Is there a bond in the 5gπ state of an electron and the charges 0.8 and 0.6?

An electron in ℝ³ has H = −½Δ − 0.8/r_A − 0.6/r_B in atomic units, with A and B fixed R apart. In ξ = (r_A+r_B)/R and η = (r_B−r_A)/R, the level that becomes 5g in the united atom, 5gπ, has axial angular momentum m = 1, no node in ξ and 3 nodes in η. With its energy E(R), does W = E + 0.48/R have a well, or dip under its limit at infinite R?

Bounds are rounded outwards (lower ones down, upper ones up), with the well's depth rounded down and distances after "good to" up. The percentage comes from the printed numbers.

2pπ, 3dπ, 4fπ and 5gπ never cross, so at large R they end at −2/25 (n = 2 on A), −9/200 (n = 2 on B), −8/225 (n = 3 on A) and −1/50 (n = 3 on B) (in a tie B's state is lower, as it feels the larger neighbour), 5gπ with parabolic numbers n₁ = 0, n₂ = 1. There W ≈ −1/50 − 8/(25R) − 6/R² + 20/R³ (uncertified), which attracts at long range through the charges 0.8 and −0.4 of the fragments.

With E = −2p²/R², 2r_Ar_B(H−E) is the sum of X = −∂(ξ²−1)∂ + 1/(ξ²−1) + p²(ξ²−1) − 1.4Rξ on ξ > 1 and Y = −∂(1−η²)∂ + 1/(1−η²) + p²(1−η²) − 0.2Rη on |η| < 1. X's lowest eigenvalue α and Y's fourth β grow with p and cancel at the level, so 5gπ lies above a trial energy exactly when α + β > 0 there. On Laguerre and Legendre series, X and Y are diagonal plus a sum of squares. Dropping the squares beyond a cut gives exact floors under α and β, and zeroing the coefficients beyond it gives ceilings.
An uncertified scan of the curve suggests three distances, and their energies the trial value W = −0.0315, where p² = 0.24R + 0.01575R²:
R = 30, p² ≈ 21.375: α ≥ −31.73 and β ≥ 31.96, so α + β ≥ 0.23.
R = 40, p² ≈ 34.800: α ≤ −40.9 and β ≤ 40.7, so α + β ≤ −0.2.
R = 50, p² ≈ 51.375: α ≥ −50 and β ≥ 52, so α + β ≥ 2.
So W is under −0.0315 at 40 but above it at 30 and 50, and has a minimum between. Shorter cuts at N Laguerre and L Legendre terms show how many that takes:
N | L | W(30) ≥ | W(40) ≤ | W(50) ≥ | well? | time
2 | 5 | −0.03994 | −0.02929 | −0.04476 | undecided | 5 ms
2 | 7 | −0.03263 | −0.03158 | −0.03223 | undecided | 5 ms
2 | 9 | −0.03160 | −0.03177 | −0.03015 | yes | 5 ms
3 | 11 | −0.03112 | −0.03180 | −0.02977 | yes | 6 ms

Closer triples narrow it. W(36) is at least 9.6×10⁻⁵ under W(34) and 7.6×10⁻⁵ under W(38). W(36) is at least 1.1×10⁻⁶ under W(35.8) and 5.6×10⁻⁷ under W(36.2). W(36.04) is at least 3.3×10⁻⁹ under W(36.02) and 1.3×10⁻⁸ under W(36.06). So a minimum lies within 0.02 of 36.04, where W ≤ −0.03209.

Here are more enclosures along 5gπ. The kinetic energy T, and W's slope, which the virial theorem gives as −(W+T)/R from unrounded values, are uncertified.
R | E | W + 1/50 | T | slope
22 | [−0.0469, −0.0468] | [−0.0051, −0.0049] | 0.0528 | −0.0013
29 | [−0.0473, −0.0472] | [−0.0108, −0.0106] | 0.0436 | −0.00044
36 | [−0.0455, −0.0454] | [−0.0122, −0.0120] | 0.0321 | −1×10⁻⁶
45 | [−0.0416, −0.0415] | [−0.0110, −0.0108] | 0.0212 | 0.00021
58 | [−0.0363, −0.0362] | [−0.0081, −0.0079] | 0.0162 | 0.00020
90 | [−0.0297, −0.0296] | [−0.0044, −0.0042] | 0.0190 | 5.9×10⁻⁵
120 | [−0.0271, −0.0270] | [−0.0031, −0.0030] | 0.0195 | 3.0×10⁻⁵

To cover the gaps between these points, note that the product RE falls as R grows, with slope −T. So a floor under E at R keeps W ≥ −0.042 inwards as far as (RE + 0.48)/(−0.042):
E(120) ≥ −0.0271 gives RW ≥ −2.772, good to 66.
E(66) ≥ −0.0339 gives RW ≥ −1.7574, good to 42.
E(42) ≥ −0.043 gives RW ≥ −1.326, good to 32.
E(32) ≥ −0.0467 gives RW ≥ −1.0144, good to 24.2.
E(24.2) ≥ −0.0473 gives RW ≥ −0.66466, good to 15.9.
E(15.9) ≥ −0.0442 gives RW ≥ −0.22278, good to 6.
E(6) ≥ −0.0399 gives RW ≥ 0.2406, good to 0.
That is 7 steps. W ≥ −0.034 takes 16 steps (0.3 s). W ≥ −0.0324 takes 37 steps (0.3 s).

So the least W for R ≤ 120 is in [−0.0324, −0.03209], a gap of 2.6% of the depth 0.0120 that comes next. 5gπ is bound by at least 0.0120 hartree (0.32 eV) against −1/50. Multiplying both charges by t, at R/t, multiplies E by t² and the repulsion by t³, so it stays bound for t < 1 + 0.0120×36.04/0.48, which is at least 1.90.